Raising a lower bound with cutting planes, one fixed square at a time: 6 electrons in 6 orbitals of triplet meta-xylylene with its C5–C6–C7–H14 dihedral at 30°

Triplet meta-xylylene (C₈H₈, SMILES [CH2]c1cccc([CH2])c1, with its heavy atoms numbered from the left), turned about its C6–C7 bond so that the dihedral C5–C6–C7–H14 is 30° (from 180°). Bond lengths in Å: C2–C3 1.43; C6–C8, C2–C8 1.41. We keep 6 electrons in 6 localized ROHF/6-31G orbitals of the triplet, and freeze the other 50. Filled in the mean field: 1 = σ(C6–C8), 2 = π(C3–C2–C8). Half filled: 3 = p(C7), 4 = p(C1). Empty: 5 = π*(C3–C2–C8), 6 = σ*(C6–C8).

Let a_p and b_p remove an up and a down electron from orbital p, and E_pq = a_p†a_q + b_p†b_q. Then H = Σ h_pq E_pq + ½ Σ (pq|rs) (E_pq E_rs − δ_qr E_ps) is defined by these rounded integrals, with h_pq = h_qp and (pq|rs) = (qp|rs) = (rs|pq). Any others are set to zero. That can drop small repulsion integrals, apart from their mean field, which we add to h. With that and the rounding, this H is only a model of the active space. Energies are in millihartree.
h11 = −2587, h22 = −1790, h33 = −1341, h44 = −1376, h55 = −1397, h66 = −1431, h12 = 1, h13 = −15, h16 = 76, h23 = 76, h24 = 47, h25 = 64, h34 = −40, h35 = 65, h36 = 29, h45 = 107
(11|11) = 730, (11|22) = 282, (11|33) = 277, (11|44) = 201, (11|55) = 298, (11|66) = 671, (22|22) = 375, (22|33) = 168, (22|44) = 289, (22|55) = 395, (22|66) = 284, (33|33) = 454, (33|44) = 135, (33|55) = 171, (33|66) = 280, (44|44) = 424, (44|55) = 303, (44|66) = 205, (55|55) = 436, (55|66) = 301, (66|66) = 668
(15|15) = 10, (16|16) = 153, (23|23) = 9, (24|24) = 49, (25|25) = 88, (35|35) = 9, (45|45) = 48, (56|56) = 8
(11|13) = 23, (11|23) = −31, (11|24) = −50, (11|25) = 23, (11|34) = 18, (11|35) = −32, (11|36) = −14, (11|45) = −49, (22|16) = −39, (22|25) = −73, (33|13) = −8, (33|16) = 25, (33|23) = −15, (33|24) = −23, (33|25) = 10, (33|35) = −16, (33|36) = 9, (33|45) = −23, (44|16) = −23, (44|24) = 79, (44|25) = −13, (44|34) = 8, (44|45) = 78, (55|13) = 8, (55|16) = −47, (55|25) = −88, (55|36) = −8, (66|13) = 20, (66|23) = −31, (66|24) = −47, (66|25) = 22, (66|34) = 18, (66|35) = −32, (66|36) = −14, (66|45) = −48
(12|15) = 8, (15|56) = −8, (16|23) = 11, (16|34) = −9, (16|35) = 12, (16|36) = 9, (16|45) = 8, (23|35) = 9, (24|25) = −11, (24|45) = 45, (25|45) = −8

E₀ is the lowest energy of this finite-basis H for 6 electrons with total spin 1. ⟨H⟩ is linear in the moments γ_pq = ⟨E_pq⟩ and Γ(pq|rs) = ⟨E_pq E_rs⟩ − δ_qr γ_ps, the spin-free one- and two-electron reduced density matrices (RDMs). As H is real, we can take the state to be real, with γ_pq = γ_qp and Γ(pq|rs) = Γ(rs|pq) = Γ(qp|sr). Minimizing ⟨H⟩ over all values of the moments that meet a chosen set of necessary conditions is a semidefinite program, and gives a lower bound (the variational 2-RDM method, or bootstrap).

Our operators are the excitations E_pq, the triplet excitations M_pq = √6 b_p†a_q, the singlet pairs S_pq = b_q a_p + b_p a_q, the triplet pairs T_pq = √6 a_q a_p, the hole pairs S† and T†, and c_p = √2 a_p and c†. The square roots only clear fractions. Averaging a state over all directions of its spin leaves γ and Γ unchanged, so we always do so, for trial states too. Then γ and Γ determine the averages of our operators' products, through ⟨a_p†a_q⟩ = γ_pq/2, ⟨a_p†b_r†b_s a_q⟩ = [2Γ(pq|rs) + Γ(ps|rq)]/6 and ⟨a_p†a_r†a_s a_q⟩ = [Γ(pq|rs) − Γ(ps|rq)]/6, and the same with a and b exchanged.

The N-representability conditions that we impose are:
- Sum rules, two for the number of electrons and one for the total spin: Σ γ_pp = 6, Σ_r Γ(pq|rr) = 5γ_pq and Σ Γ(pq|qp) = −10.
- The square O†O has ⟨O†O⟩ ≥ 0 for every real combination O of the operators in a chosen basis, so that their moment matrix ⟨A†B⟩ is positive semidefinite. It has a block for each type of operator, and the constant 1 counts as type E. Complete blocks give the P (S, T), Q (S†, T†) and G (E, M) conditions.

For a cubic operator O, the three-body terms cancel in the anticommutator {O†, O} = O†O + OO†, which we take as its square. So ⟨{O†, O}⟩ ≥ 0 is one more condition on the same moments (Erdahl). Cubic operators in the basis get blocks of their own, with entries ⟨{A†, B}⟩. The blocks Ec and Ma hold the products E_pq c_r (spin 1/2) and M_pq a_r (spin 3/2), and if complete they give the T2 condition. Sc and Ta hold S_pq c_r (spin 1/2) and T_pq a_r (spin 3/2), and give T1. Not all are independent, as S_pq c_r + S_qr c_p + S_rp c_q = 0.

This H is small enough to diagonalize, so we do that first. To make a trial state, we take the main kets of the exact lowest state, and optimize and round their amplitudes. This trial state, which we don't normalize, gives an upper bound. In its kets, pq creates the singlet pair a_p†b_q† + a_q†b_p†, pp creates a_p†b_p†, and a lone p creates a_p†.
ψ = 500|11 22 3 4⟩ − 56|11 45 2 3⟩ − 52|11 55 3 4⟩ − 33|22 66 3 4⟩ + 21|11 25 3 4⟩ + 17|11 44 2 3⟩ − 12|11 22 3 5⟩ + 12|11 23 4 5⟩ − 9|11 44 3 5⟩ + 6|11 55 2 3⟩ + 4|45 66 2 3⟩ + 3|16 22 4 5⟩ + 3|16 33 2 4⟩ + 3|22 66 1 4⟩ + 3|55 66 3 4⟩ − 2|16 22 3 5⟩ − 2|22 55 3 4⟩ − 2|25 66 3 4⟩ − |44 66 2 3⟩
Its energy is U ≈ −7319.832, and its correlation energy, counted from its first ket, is 29. The orbitals hold 1.99, 1.96, 1.00, 1.00, 0.04 and 0.01 electrons. By the gap we mean U minus the lower bound, and by a gain or loss a rise or fall of the lower bound. We also use E₀ to judge our progress and decide when to stop.

We start with every linear and quadratic operator in the basis. The bound is then −7322.644.

Instead of enlarging the basis, we now add cutting planes: single conditions ⟨{O†, O}⟩ ≥ 0, in which O has up to 6 terms with fixed coefficients. The most violated cut on a few operators is the lowest eigenvector of their moment matrix at the minimizer. We also try 1 − θ times that matrix plus θ times the trial state's, which favours an O that nearly annihilates ψ. The eigenvectors are scaled and rounded to integers.

If the square averages to −v at the minimizer and to s in ψ, then moving the minimizer a fraction v/(v + s) of the way to ψ satisfies the cut. So its gain has the ceiling gap × v/(v + s). At each step we search the cubic operators for small sets that give a violated cut, and shortlist up to ten by cheap estimates that use ψ. We make their cuts for θ = 0, 0.5, 0.8 and 0.95, and discard any that the minimizer satisfies. We try the rest by solving again, and keep the best. Those that we show or work through are picked afterwards: the winner, and a random sample that favours cuts from the same set. Choices are made before rounding, and ties or very near ties are broken arbitrarily. Gains, losses and computed bounds follow from the rounded gaps, so a very small gain or loss shows as zero. Moments, matrix entries, weights and other diagnostics are each rounded from unrounded values, so they can disagree in the last digits, or show as zero when small. Numbers are computed in floating point unless they are called proved. Proved bounds are rounded outwards, and the windows between them come from the printed numbers, as do percentages. By the minimizer we mean the optimal moments, taken near their analytic centre if they aren't unique.

Steps 1 to 6, showing only what we keep:
step | gap | θ | O | ⟨{O†, O}⟩ | in ψ | ceiling | gain
1 | 2.812 | 0.8 | 8 M22a4 − 8 M54a5 + M24a5 − M52a4 | −9.2 | 1.0 | 2.54 | 0.759
2 | 2.053 | 0.5 | 4 M51a6 − M53a6 | −0.20 | 0.093 | 1.40 | 0.083
3 | 1.970 | 0 | 6 S24c5 − 6 S45c2 + S22c4 − S55c4 | −2.1 | 0.01 | 1.96 | 0.200
4 | 1.770 | 0.8 | 8 E33c5 − 4 E11c5 − 4 E66c5 + E63c5 | −0.35 | 0.082 | 1.43 | 0.089
5 | 1.681 | 0.8 | 6 E32c5 − 5 E35c2 − E32c2 + E35c5 | −1.7 | 0.09 | 1.60 | 0.071
6 | 1.610 | 0.8 | T24a5 | −0.0059 | 0.0025 | 1.13 | 0.172

The dual solution is a certificate: it writes ⟨H⟩ as the bound plus nonnegative terms, such as weighted squares. A term's slack is its value in ψ, so the slacks add up to the gap and show where the bound, or ψ, falls short. In a tight certificate, an operator's square can therefore have a large weight only if the operator nearly annihilates ψ. A certificate's split into squares isn't unique, so squares that we quote in different places can come from different splits.

Step 7. The gap is 1.438. We try 18 cuts, and show 6.
Slack in each block or other part of the certificate, leaving out any that rounds to zero: E 0.52, M 0.34, S 0.16, S† 0.20, T† 0.01, cuts 0.21.
The minimizer has Γ(46|64) = −0.008 (−0.004 in ψ; coefficient 0 in ⟨H⟩). For A = S14c6 and B = S46c1,
⟨{A†, A}⟩ = 4 − 2γ11 − 2γ44 − 2γ66 + 2Γ(11|44) + Γ(11|66) + 2Γ(14|41) + Γ(44|66) = −0.007
⟨{A†, B}⟩ = −2 + γ11 + γ44 + γ66 − Γ(11|44) − Γ(14|41) + Γ(16|61) − Γ(44|66) − Γ(46|64) = 0.0077, ⟨{B†, B}⟩ = 4 − 2γ11 − 2γ44 − 2γ66 + Γ(11|44) + Γ(11|66) + 2Γ(44|66) + 2Γ(46|64) = −0.008
In ψ, these entries are 0.0002; 0.00015, 0.0002.
θ | O | ⟨{O†, O}⟩ | in ψ | ceiling | gain
0 | A − B | −0.030 | 0.0001 | 1.43 | 0.024
0.95 | 23 E35c2 − 6 E45c2 + 2 E32c2 − 2 E35c5 − E42c2 + E45c5 | −3.4 | 0.90 | 1.14 | 0.010
0.95 | E41c6 − E46c1 | −0.024 | 0.0001 | 1.43 | 0.015
0.5 | 18 S24c5 + 13 S44c5 − 13 S45c2 + 7 S35c2 + 3 S22c4 − 2 S55c4 | −10 | 1.2 | 1.28 | 0.131
0.8 | 31 S24c5 + 21 S44c5 + 3 S22c4 + 3 S35c2 − 2 S55c4 | −14 | 0.4 | 1.40 | 0.109
0.8 | 31 S24c5 + 23 S44c5 + 3 S22c4 − 2 S55c4 | −13 | 0.2 | 1.42 | 0.083
We keep the square of 18 S24c5 + 13 S44c5 − 13 S45c2 + 7 S35c2 + 3 S22c4 − 2 S55c4. To see why S24c5 and S22c4 go together, note that S24c5|11 45 2 3⟩ = 0.5 S22c4|11 22 3 4⟩ and S24c5|11 25 3 4⟩ = −0.5 S22c4|11 22 3 4⟩. In ψ, |11 45 2 3⟩, |11 25 3 4⟩ and |11 22 3 4⟩ have amplitudes −56, 21 and 500, so they cancel in S24c5 + 0.077 S22c4. Its square averages to 0.026 in ψ, against 0.061 for S24c5 alone.

Step 8. The gap is 1.307. We try 14 cuts, and show 7.
Terms with most slack, taking at most one from each block: the square of M25 − 0.1 M52 − 0.1 M44 + 0.09 M45 + … with weight 92 has 0.28; the square of E44 − 0.81 E11 − 0.78 E66 + 0.51 E22 + … with weight 100 has 0.21; the square of T24a5 with weight 37 has 0.09.
The minimizer has Γ(13|22) = 0.013 (−0.001 in ψ; coefficient 0 in ⟨H⟩) and Γ(12|23) = −0.010 (0.000 in ψ; coefficient 0 in ⟨H⟩). For A = M11a2 and B = M12a3,
⟨{A†, A}⟩ = 3γ11 − 3Γ(11|11) − Γ(11|22) − 2Γ(12|21) = 0.0006
⟨{A†, B}⟩ = 3Γ(11|13) + Γ(12|23) − Γ(13|22) = −0.0213, ⟨{B†, B}⟩ = 3γ11 − 2Γ(11|22) − 2Γ(11|33) − Γ(12|21) − Γ(13|31) + Γ(22|33) − Γ(23|32) = 0.070
In ψ, these entries are 0.0006; 0.0011, 0.083.
θ | O | ⟨{O†, O}⟩ | in ψ | ceiling | gain
0 | 3A + B | −0.052 | 0.10 | 0.45 | 0.006
0.5 | 6A + B | −0.16 | 0.12 | 0.75 | 0.004
0.8 | 15A + B | −0.43 | 0.25 | 0.83 | 0.001
0 | E41c6 − E46c1 | −0.023 | 0.0001 | 1.30 | 0.016
0.95 | S33c4 − S33c5 | −0.011 | 0.0012 | 1.18 | 0.008
0 | S14c6 − S46c1 | −0.028 | 0.0001 | 1.30 | 0.023
0 | 3 T12a6 − 3 T13a6 − T14a6 + T23a6 | −0.092 | 0.091 | 0.66 | 0.011
We keep the square of S14c6 − S46c1. Since S46c1 takes an electron from the nearly empty σ*(C6–C8), and its adjoint puts an electron into the nearly full σ(C6–C8), both nearly annihilate ψ, and its square averages to only 0.0002 there.

Step 9. The gap is 1.284. We try 23 cuts, and show 8.
The minimizer has Γ(22|45) = −0.065 (−0.054 in ψ; coefficient 0 in ⟨H⟩) and Γ(44|45) = −0.0110 (−0.0078 in ψ; coefficient 156 in ⟨H⟩, counting every term with this moment). For A = S44c2, B = S45c2, C = S34c2 and D = S55c4,
⟨{A†, A}⟩ = 8 − 4γ22 − 8γ44 + 4Γ(22|44) + 4Γ(44|44) = 0.0117
⟨{A†, B}⟩ = −4γ45 + 2Γ(22|45) + 4Γ(44|45) = −0.0236, ⟨{B†, B}⟩ = 4 − 2γ22 − 2γ44 − 2γ55 + Γ(22|44) + Γ(22|55) + 2Γ(44|55) + 2Γ(45|54) = 0.0677
⟨{A†, C}⟩ = −4γ34 + 2Γ(22|34) + 4Γ(34|44) = 0.006, ⟨{B†, C}⟩ = −2γ35 + Γ(22|35) + 2Γ(34|45) + 2Γ(35|44) = 0.000, ⟨{C†, C}⟩ = 4 − 2γ22 − 2γ33 − 2γ44 + Γ(22|33) + Γ(22|44) + 2Γ(33|44) + 2Γ(34|43) = 0.004
⟨{A†, D}⟩ = −4Γ(25|45) = −0.022, ⟨{B†, D}⟩ = 2γ25 + 2Γ(24|45) − 2Γ(25|55) = −0.394, ⟨{C†, D}⟩ = −2Γ(25|35) = 0.00, ⟨{D†, D}⟩ = 8 − 4γ44 − 8γ55 + 4Γ(44|55) + 4Γ(55|55) = 3.91
In ψ, these entries are 0.00501; −0.00775, 0.0641; 0, 0, 0.0163; −0.0325, −0.388, 0, 3.905.
θ | O | ⟨{O†, O}⟩ | in ψ | ceiling | gain
0 | 11A + 8B − 5C + D | −1.8 | 0.73 | 0.91 | 0.022
0.5 | 13A + 8B − 3C + D | −2.0 | 0.34 | 1.10 | 0.023
0.8 | 16A + 8B − C + D | −2.0 | 0.07 | 1.24 | 0.013
0.95 | 37A + 17B + 2D − C | −9.0 | 0.08 | 1.27 | 0.009
0.95 | 2 E36c1 − E31c6 | −0.029 | 0.0009 | 1.25 | 0.008
0.95 | S33c4 − S33c5 | −0.011 | 0.0012 | 1.16 | 0.008
0.5 | 2 S14c6 − S16c4 | −0.036 | 0.0030 | 1.19 | 0.003
0.5 | 13 S44c2 + 8 S45c2 + S55c4 | −1.6 | 0.19 | 1.15 | 0.017
We keep the square of 13 S44c2 + 8 S45c2 − 3 S34c2 + S55c4. Since S45c2 takes an electron from the nearly empty π*(C3–C2–C8), and its adjoint puts an electron into the nearly full π(C3–C2–C8), both nearly annihilate ψ, and its square averages to only 0.064 there.

Step 10. The gap is 1.261. We try 14 cuts, and show 6.
The minimizer has Γ(13|22) = 0.013 (−0.001 in ψ; coefficient 0 in ⟨H⟩) and Γ(36|63) = −0.0075 (−0.0044 in ψ; coefficient 0 in ⟨H⟩). For A = E36c1, B = E31c6, C = E11c6 and D = E22c6,
⟨{A†, A}⟩ = 2γ33 − Γ(11|33) + Γ(11|66) + 2Γ(36|63) = −0.0046
⟨{A†, B}⟩ = −γ33 − Γ(13|31) + Γ(16|61) − Γ(36|63) = 0.0027, ⟨{B†, B}⟩ = 2γ33 + Γ(11|66) + 2Γ(13|31) − Γ(33|66) = 0.0003
⟨{A†, C}⟩ = −γ13 − Γ(11|13) − Γ(16|63) = −0.001, ⟨{B†, C}⟩ = 2γ13 + 2Γ(11|13) − Γ(13|66) = 0.003, ⟨{C†, C}⟩ = 2γ11 + 2Γ(11|11) = 7.96
⟨{A†, D}⟩ = −Γ(13|22) = −0.013, ⟨{B†, D}⟩ = 2Γ(13|22) = 0.026, ⟨{C†, D}⟩ = 2Γ(11|22) = 7.79, ⟨{D†, D}⟩ = 2γ22 + 2Γ(22|22) = 7.76
In ψ, these entries are 0.00027; 0.00012, 0.0003; 0, 0, 7.964; 0.0008, −0.0015, 7.788, 7.776.
θ | O | ⟨{O†, O}⟩ | in ψ | ceiling | gain
0 | 5A − 4B − C + D | −0.38 | 0.19 | 0.84 | 0.020
0.5 | 9A − 5B − C + D | −0.91 | 0.21 | 1.02 | 0.016
0.8 | 2A − B | −0.029 | 0.0009 | 1.22 | 0.008
0 | 2 E26c1 − E21c6 | −0.030 | 0.0006 | 1.24 | 0.008
0.95 | E36c1 | −0.0046 | 0.00027 | 1.19 | 0.006
0.5 | 2 S14c6 − S16c4 | −0.042 | 0.0030 | 1.18 | 0.003
We keep the square of 5 E36c1 − 4 E31c6 − E11c6 + E22c6.

Step 11. The gap is 1.241. We try 11 cuts, and show 4.
For A = E21c6 and B = E26c1,
⟨{A†, A}⟩ = 2γ22 + Γ(11|66) + 2Γ(12|21) − Γ(22|66) = −0.002
⟨{A†, B}⟩ = −γ22 − Γ(12|21) + Γ(16|61) − Γ(26|62) = 0.0031, ⟨{B†, B}⟩ = 2γ22 − Γ(11|22) + Γ(11|66) + 2Γ(26|62) = −0.0044
In ψ, these entries are 0.0002; 0.0001, 0.0002.
θ | O | ⟨{O†, O}⟩ | in ψ | ceiling | gain
0 | A − B | −0.013 | 0.0002 | 1.22 | 0.031
0.5 | 10 E34c5 + E32c4 | −0.60 | 0.72 | 0.56 | 0.021
0.8 | S33c2 | −0.0080 | 0.00028 | 1.20 | 0.011
0.5 | 6 S33c2 + S36c2 | −0.36 | 0.063 | 1.06 | 0.017
We keep the square of E21c6 − E26c1.

Step 12. The gap is 1.210. We try 13 cuts, and show 5.
The minimizer has Γ(34|43) = −0.998 (−0.992 in ψ; coefficient 0 in ⟨H⟩) and γ55 = 0.0471 (0.0437 in ψ). For A = S34c5, B = S15c4 and C = S23c4,
⟨{A†, A}⟩ = 4 − 2γ33 − 2γ44 − 2γ55 + 2Γ(33|44) + Γ(33|55) + 2Γ(34|43) + Γ(44|55) = 0.0027
⟨{A†, B}⟩ = γ13 − Γ(13|44) − Γ(13|55) − Γ(14|43) − Γ(15|53) = 0.006, ⟨{B†, B}⟩ = 4 − 2γ11 − 2γ44 − 2γ55 + Γ(11|44) + 2Γ(11|55) + 2Γ(15|51) + Γ(44|55) = 0.04
⟨{A†, C}⟩ = γ25 − Γ(23|35) + Γ(24|45) − Γ(25|33) = −0.0835, ⟨{B†, C}⟩ = 2Γ(12|53) + 2Γ(13|52) = 0.00, ⟨{C†, C}⟩ = 4 − 2γ22 − 2γ33 − 2γ44 + 2Γ(22|33) + Γ(22|44) + 2Γ(23|32) + Γ(33|44) = 1.00
In ψ, these entries are 0.01605; −0.0004, 0.052; −0.094, 0, 0.992.
θ | O | ⟨{O†, O}⟩ | in ψ | ceiling | gain
0 | 11A − B + C | −0.60 | 0.93 | 0.47 | 0.027
0.5 | 10A − B + C | −0.48 | 0.78 | 0.46 | 0.026
0.8 | 9A + C | −0.28 | 0.60 | 0.39 | 0.015
0 | 2 S14c6 − S16c4 | −0.029 | 0.0030 | 1.10 | 0.001
0 | S15c6 − S56c1 | −0.0093 | 0 | 1.21 | 0.016
We keep the square of 11 S34c5 − S15c4 + S23c4. Note that S34c5|11 45 2 3⟩ = S23c4|11 22 3 4⟩ and S34c5|11 23 4 5⟩ = S23c4|11 22 3 4⟩. In ψ, |11 45 2 3⟩, |11 23 4 5⟩ and |11 22 3 4⟩ have amplitudes −56, 12 and 500, so they cancel in S34c5 + 0.088 S23c4. Its square averages to 0.0072 in ψ, against 0.016 for S34c5 alone.

Step 13. The gap is 1.183. We try 13 cuts, and show 5.
The minimizer has γ24 = 0.046 (0.041 in ψ; coefficient 94 in ⟨H⟩) and γ45 = −0.039 (−0.033 in ψ; coefficient 214 in ⟨H⟩). For A = S33c2, B = S33c4 and C = S33c5,
⟨{A†, A}⟩ = 8 − 4γ22 − 8γ33 + 4Γ(22|33) + 4Γ(33|33) = −0.0029
⟨{A†, B}⟩ = −4γ24 + 4Γ(24|33) = −0.0029, ⟨{B†, B}⟩ = 8 − 8γ33 − 4γ44 + 4Γ(33|33) + 4Γ(33|44) = 0.000
⟨{A†, C}⟩ = −4γ25 + 4Γ(25|33) = −0.001, ⟨{B†, C}⟩ = −4γ45 + 4Γ(33|45) = 0.0067, ⟨{C†, C}⟩ = 8 − 8γ33 − 4γ55 + 4Γ(33|33) + 4Γ(33|55) = 0.007
In ψ, these entries are 0.00028; 0, 0.00069; 0, 0, 0.00055.
θ | O | ⟨{O†, O}⟩ | in ψ | ceiling | gain
0 | 2A + 2B − C | −0.051 | 0.0044 | 1.09 | 0.012
0.95 | 3A + B | −0.044 | 0.0032 | 1.10 | 0.004
0 | E51c6 − E56c1 | −0.011 | 0.0004 | 1.14 | 0.032
0.8 | S15c6 − S56c1 | −0.011 | 0 | 1.18 | 0.023
0.95 | T12a6 − T13a6 | −0.0044 | 0.00015 | 1.14 | 0.005
We keep the square of E51c6 − E56c1.

Step 14. The gap is 1.151. We try 13 cuts, and show 6.
The minimizer has Γ(22|36) = −0.009 (0.000 in ψ; coefficient 0 in ⟨H⟩). For A = S33c2 and B = S36c2,
⟨{A†, A}⟩ = 8 − 4γ22 − 8γ33 + 4Γ(22|33) + 4Γ(33|33) = −0.0073
⟨{A†, B}⟩ = −4γ36 + 2Γ(22|36) + 4Γ(33|36) = −0.010, ⟨{B†, B}⟩ = 4 − 2γ22 − 2γ33 − 2γ66 + Γ(22|33) + Γ(22|66) + 2Γ(33|66) + 2Γ(36|63) = 0.055
In ψ, these entries are 0.000277; 0, 0.0528.
θ | O | ⟨{O†, O}⟩ | in ψ | ceiling | gain
0 | 4A + B | −0.14 | 0.057 | 0.82 | 0.016
0.5 | 7A + B | −0.44 | 0.066 | 1.00 | 0.020
0.8 | A | −0.0073 | 0.00028 | 1.11 | 0.014
0.8 | 2 E31c6 + E51c6 | −0.024 | 0.0014 | 1.09 | 0.004
0 | 6 E31c6 + E55c6 | −0.23 | 0.14 | 0.72 | 0.008
0 | 2 E33c3 − 2 E43c4 − 2 E44c3 − 2 E53c5 − E55c3 | −0.10 | 0.052 | 0.76 | 0.016
We keep the square of 7 S33c2 + S36c2.

Step 15. The gap is 1.131. We try 14 cuts, and show 4.
The minimizer has γ45 = −0.039 (−0.033 in ψ; coefficient 214 in ⟨H⟩). For A = S33c4, B = S33c5 and C = S13c5,
⟨{A†, A}⟩ = 8 − 8γ33 − 4γ44 + 4Γ(33|33) + 4Γ(33|44) = −0.00011
⟨{A†, B}⟩ = −4γ45 + 4Γ(33|45) = 0.00512, ⟨{B†, B}⟩ = 8 − 8γ33 − 4γ55 + 4Γ(33|33) + 4Γ(33|55) = 0.0016
⟨{A†, C}⟩ = 2Γ(13|54) = 0.001, ⟨{B†, C}⟩ = −4γ13 + 4Γ(13|33) + 2Γ(13|55) = −0.014, ⟨{C†, C}⟩ = 4 − 2γ11 − 2γ33 − 2γ55 + 2Γ(11|33) + Γ(11|55) + 2Γ(13|31) + Γ(33|55) = 0.046
In ψ, these entries are 0.00069; 0, 0.00055; 0, 0.0015, 0.052.
θ | O | ⟨{O†, O}⟩ | in ψ | ceiling | gain
0 | 3A − 3B − C | −0.12 | 0.072 | 0.71 | 0.015
0.5 | 5A − 5B − C | −0.32 | 0.10 | 0.86 | 0.021
0.8 | A − B | −0.0088 | 0.0012 | 1.00 | 0.016
0.95 | 2 E33c3 − 2 E43c4 − 2 E44c3 − 2 E53c5 − E55c3 | −0.094 | 0.052 | 0.73 | 0.014
We keep the square of 5 S33c4 − 5 S33c5 − S13c5.

Step 16. The gap is 1.110. We try 20 cuts, and show 8.
The minimizer has γ45 = −0.040 (−0.033 in ψ; coefficient 214 in ⟨H⟩) and Γ(14|51) = 0.041 (0.033 in ψ; coefficient 0 in ⟨H⟩). For A = M51a6, B = M41a6 and C = M53a6,
⟨{A†, A}⟩ = 3γ55 − 2Γ(11|55) + Γ(11|66) − Γ(15|51) − Γ(16|61) − 2Γ(55|66) − Γ(56|65) = 0
⟨{A†, B}⟩ = 3γ45 − 2Γ(11|45) − Γ(14|51) − 2Γ(45|66) − Γ(46|65) = −0.0017, ⟨{B†, B}⟩ = 3γ44 − 2Γ(11|44) + Γ(11|66) − Γ(14|41) − Γ(16|61) − 2Γ(44|66) − Γ(46|64) = 0.0011
⟨{A†, C}⟩ = −2Γ(13|55) + Γ(13|66) − Γ(15|53) − Γ(16|63) = 0.010, ⟨{B†, C}⟩ = −2Γ(13|54) − Γ(14|53) = 0.006, ⟨{C†, C}⟩ = 3γ55 − 2Γ(33|55) + Γ(33|66) − Γ(35|53) − Γ(36|63) − 2Γ(55|66) − Γ(56|65) = 0.08
In ψ, these entries are 0.000196; 0, 0.000115; −0.001, 0, 0.08.
θ | O | ⟨{O†, O}⟩ | in ψ | ceiling | gain
0 | 5A + 3B − C | −0.10 | 0.10 | 0.56 | 0.009
0.5 | 9A + 7B − C | −0.34 | 0.12 | 0.82 | 0.011
0.8 | 20A + 16B − C | −1.3 | 0.23 | 0.94 | 0.008
0.95 | B + A | −0.0023 | 0.00031 | 0.98 | 0.003
0.8 | E31c6 | −0.0040 | 0.00027 | 1.04 | 0.002
0 | 2 E33c3 − 2 E43c4 − 2 E44c3 − 2 E53c5 − E55c3 | −0.088 | 0.052 | 0.70 | 0.011
0.95 | S13c6 | −0.0040 | 0.00020 | 1.06 | 0.002
0.95 | S14c6 − S15c6 | −0.0088 | 0.00037 | 1.07 | 0.002
We keep the square of 9 M51a6 + 7 M41a6 − M53a6.

With 16 cuts, the bound is −7320.931 and the gap is 1.099. We stop here to keep the program small. These are the cuts' weights in the final certificate, and what each is now worth:
step | gain when added | weight now | loss if removed now
1 | 0.759 | 0 | 0.000
2 | 0.083 | 0 | 0.000
3 | 0.200 | 0.38 | 0.183
4 | 0.089 | 0.37 | 0.066
5 | 0.071 | 0.25 | 0.178
6 | 0.172 | 30 | 0.066
7 | 0.131 | 0.027 | 0.146
8 | 0.023 | 7.6 | 0.132
9 | 0.023 | 0.031 | 0.031
10 | 0.020 | 0.29 | 0.088
11 | 0.031 | 6.9 | 0.052
12 | 0.027 | 0.10 | 0.057
13 | 0.032 | 6.7 | 0.048
14 | 0.020 | 0.17 | 0.050
15 | 0.021 | 0.15 | 0.030
16 | 0.011 | 0.056 | 0.011
Putting the cuts' terms into the basis instead (42 more operators), so that the solver can choose the coefficients, leaves a gap of 0.824.

For comparison, we can always take the most violated cut that we find, with θ = 0. To offset the factors √6, we divide the violations in blocks Ma and Ta by 1.5 before comparing them. That gives these cuts and gaps: 10 S23c5 − 10 S35c2 + S22c3 − S55c3 → 2.181; 6 S24c5 − 6 S45c2 + S22c4 − S55c4 → 1.984; S14c6 − S46c1 → 1.790; 4 E33c3 − 4 E43c4 − 3 E11c3 − 3 E53c5 − 3 E66c3 − 2 E23c2 → 1.603; 10 S33c5 − 8 S44c3 − 5 S44c5 + 3 S13c5 − S23c4 + S45c3 → 1.580; 4 E31c6 − 4 E36c1 + E55c1 → 1.491; 3 S33c5 + S13c5 − S15c3 → 1.465; 11 E32c5 + 3 E12c5 − E32c2 + E35c5 → 1.436; 3 S33c2 + S36c2 → 1.412; 7 E35c2 − 6 E32c5 + 4 E34c2 + E32c2 − E35c5 + E42c5 → 1.403. After as many cuts, the search above had 1.241.

Completing every cubic block would leave a gap of 0.129.

The sum-of-squares certificate for the conditions that we chose, rounded to rational numbers and verified in exact arithmetic, proves E₀ ≥ −7320.932.

With the trial state, we have proved −7320.932 ≤ E₀ ≤ −7319.832, a window of 1.100, or 3.8% of ψ's correlation energy. Our earlier diagonalization gave E₀ ≈ −7319.894, so the lower bound is off by 1.038 and the upper by 0.062.